Temple's inequality for a quadratic-plus-quartic potential in three dimensions

(a) A particle in three dimensions has H = −∇² + V with V = r⁴ + r²/4 (ħ²/2m = 1). E₀ is its lowest energy with angular momentum ℓ = 1. Enclose E₀ from the mean and variance of H in simple states, with a proved bound on the next level.
(b) As in (a), with V = r⁴ + r².

Bounds are rounded outwards (lower ones down, upper ones up), ρ is rounded down, and energy variances are rounded up. Gaps and percentages come from the rounded numbers as printed.

(a) Writing ψ = rYf(r), with Y a spherical harmonic, makes f a radial function in 5 dimensions, with ∇²f = f″ + 4f′/r and weight r⁴.

Let E₁ be the next level in this sector. The harmonic potential V₀ = 4r² has levels eₙ = 2(4n + 5). Since
  V − V₀ + 225/64 = r⁴ − 15r²/4 + 225/64 = (r² − 15/8)² ≥ 0
min–max gives E₁ ≥ 18 − 225/64 = 927/64.

If E₁ ≥ ρ, then (H − E₀)(H − ρ) ≥ 0, so a state of mean energy η < ρ and variance σ² gives Temple's bounds η − σ²/(ρ − η) ≤ E₀ ≤ η. Take ρ = 43/3.

For f = φ = e^(−r²), (H − 10)f = (r⁴ − 15r²/4)φ. Averaging over the normalized φ², ⟨rⁿ⁺²⟩/⟨rⁿ⟩ = (n + 5)/4, so ⟨r²⟩ = 5/4, ⟨r⁴⟩ = 35/16, ⟨r⁶⟩ = 315/64 and ⟨r⁸⟩ = 3465/256. Then
  (f, (H − 10)f) = ⟨r⁴ − 15r²/4⟩ = 35/16 − 75/16 = −5/2
  ‖(H − 10)f‖² = ⟨r⁸ − 15r⁶/2 + 225r⁴/16⟩ = 3465/256 − 4725/128 + 7875/256 = 945/128
so η = 10 − 5/2 = 15/2 and σ² = 945/128 − (5/2)² = 145/128. Thus E₀ ≥ 15/2 − (145/128)/(43/3 − 15/2) = 19245/2624 > 7.334.

For f = (1 + r²/2)φ with φ = e^(−5r²/4), (H − 7)f = (r⁶/2 − 2r⁴ + 7r²/4 + 1/2)φ. Averaging over the normalized φ², ⟨rⁿ⁺²⟩/⟨rⁿ⟩ = (n + 5)/5, so ⟨r²⟩ = 1, ⟨r⁴⟩ = 7/5, ⟨r⁶⟩ = 63/25, ⟨r⁸⟩ = 693/125, ⟨r¹⁰⟩ = 9009/625 and ⟨r¹²⟩ = 27027/625. Then
  ‖f‖² = ⟨r⁴/4 + r² + 1⟩ = 7/20 + 1 + 1 = 47/20
  (f, (H − 7)f) = ⟨r⁸/4 − r⁶/2 − 9r⁴/8 + 2r² + 1/2⟩ = 693/500 − 63/50 − 63/40 + 2 + 1/2 = 1051/1000
  ‖(H − 7)f‖² = ⟨r¹²/4 − 2r¹⁰ + 23r⁸/4 − 13r⁶/2 + 17r⁴/16 + 7r²/4 + 1/4⟩ = 27027/2500 − 18018/625 + 15939/500 − 819/50 + 119/80 + 7/4 + 1/4 = 387/400
so η = 7 + (1051/1000)/(47/20) = 17501/2350 and σ² = (387/400)/(47/20) − (1051/2350)² < 0.212. Thus E₀ ≥ 17501/2350 − 0.212/(43/3 − 17501/2350) > 7.416.

So 7.416 ≤ E₀ ≤ 7.448, a gap of 0.43% of the height above the bottom of the well. Numerically (uncertified) E₀ ≈ 7.4377. On the same scale the lower bounds 7.334 and 7.416 miss it by 1.4% and 0.29%, and the upper bounds 7.500 and 7.448 by 0.84% and 0.14%. Weinstein's η − σ, which is first order in σ, gives only E₀ ≥ 6.986 for the last state.

(b) The harmonic potential V₀ = 4r² has levels eₙ = 2(4n + 5). Since
  V − V₀ + 9/4 = r⁴ − 3r² + 9/4 = (r² − 3/2)² ≥ 0
min–max gives E₁ ≥ 18 − 9/4 = 63/4.

Take ρ = 63/4.

For f = φ = e^(−9r²/8), (H − 45/4)f = (r⁴ − 65r²/16)φ. Averaging over the normalized φ², ⟨rⁿ⁺²⟩/⟨rⁿ⟩ = 2(n + 5)/9, so ⟨r²⟩ = 10/9, ⟨r⁴⟩ = 140/81, ⟨r⁶⟩ = 280/81 and ⟨r⁸⟩ = 6160/729. Then
  (f, (H − 45/4)f) = ⟨r⁴ − 65r²/16⟩ = 140/81 − 325/72 = −1805/648
  ‖(H − 45/4)f‖² = ⟨r⁸ − 65r⁶/8 + 4225r⁴/256⟩ = 6160/729 − 2275/81 + 147875/5184 = 414715/46656
so η = 45/4 − 1805/648 = 5485/648 and σ² = 414715/46656 − (1805/648)² < 1.13. Thus E₀ ≥ 5485/648 − 1.13/(63/4 − 5485/648) > 8.309.

So 8.309 ≤ E₀ ≤ 8.465, a gap of 1.9% of the height above the bottom of the well. Numerically (uncertified) E₀ ≈ 8.3803. On the same scale the lower bound misses it by 0.85%, and the upper by 1.0%. Weinstein's η − σ, which is first order in σ, gives only E₀ ≥ 7.401 for this state.